A particle in a convex quadrilateral

The vertices are A(0, 0), B(3, 0), C(3, 3) and D(0, 1). Bound the lowest eigenvalue λ of the continuum −∇² with hard walls.

Bounds are rounded outwards (lower ones down, upper ones up), and mean energies are rounded up. Gaps and errors come from the printed bounds.

Each side has a linear function d that vanishes on it, and a point's distance from it is d/|∇d|.

side | function | length | value at (2, 1) | length/distance
AB | d₁ = y | 3 | 1 | 3
BC | d₂ = 3 − x | 3 | 1 | 3
CD | d₃ = 2x + 3 − 3y | √13 | 4 | 13/4
DA | d₄ = x | 1 | 2 | 1/2

The area is S = 6, the perimeter P = 10.606, and the last column adds up to Q = 9.7500. As 3d₁ + 2d₂ + d₃ = 9, the inradius is R ≤ 9/(3 + 2 + √13) ≤ 1.046. With j = 2.4048255… the first zero of J₀, the classical inequalities for convex regions give:

name | inequality | bound
Hersch | λ ≥ (π/2R)² | 2.255
Makai | λ ≥ (πP/4S)² | 1.927
Faber–Krahn | λ ≥ πj²/S | 3.028
Pólya–Szegő | λ ≤ j²Q/2S | 4.699
Pólya | λ ≤ (πP/2S)² | 7.710

Next, |∇ψ|² = (6/35)(∂xψ − 2∂yψ)² + (1/40)(∂xψ + 3∂yψ)² + (5/56)(3∂xψ + ∂yψ)². The longest chords in these directions are (9/8)×(1, −2) (between B and (15/8, 9/4)), 1×(1, 3) (between C and (2, 0)) and 1×(3, 1) (between D and (3, 2)). On a chord t×v, the squared derivative along v costs at least π²/t², so λ ≥ π²(128/945 + 1/40 + 5/56) ≥ 2.464.

Barta's bound is the infimum of −∇²φ/φ for a positive φ. With φ = d₁ d₂ d₃^0.9 d₄^0.2 that ratio is

1.17/d₃² + 0.16/d₄² + 5.4/(d₁d₃) + 3.6/(d₂d₃) + 0.4/(d₂d₄) − 0.72/(d₃d₄).

Exact Bernstein coefficients on 15 triangles show it to be at least 2.44. At (2, 0.9), where d = (0.9, 1, 4.3, 2), it is 2.452. This bound is below Faber–Krahn's.

Crouzeix–Raviart elements prove λ₂ ≥ 7.43, so Temple's bound is mean − variance/(7.43 − mean). The trial states are d₁d₂d₃d₄ times a polynomial. The mean energy and variance below belong to the polynomial that is best for Temple, and Rayleigh's upper bound has its own.

degree | terms | mean | variance | Temple | Rayleigh | gap/Rayleigh | time
0 | 1 | 4.151 | 6.732 | 2.097 | 4.151 | 49% | 4 ms
1 | 3 | 3.9122 | 2.52 | 3.195 | 3.911 | 18% | 5 ms
2 | 6 | 3.893 | 0.4492 | 3.765 | 3.835 | 1.8% | 6 ms
4 | 15 | 3.98423 | 0.5763 | 3.8169 | 3.8248 | 0.21% | 10 ms
6 | 28 | 3.9958 | 0.6076 | 3.8188 | 3.8243 | 0.14% | 20 ms
8 | 45 | 3.9643 | 0.502 | 3.8194 | 3.824168 | 0.12% | 30 ms

Lehmann–Goerisch with 371 quintic finite-element functions gives 3.824091 ≤ λ ≤ 3.824093. Measured from the latter, Temple's error at degree 8 is about 63 times Rayleigh's. At D, with 123.7°, ψ grows as r^1.46, but these polynomials as r².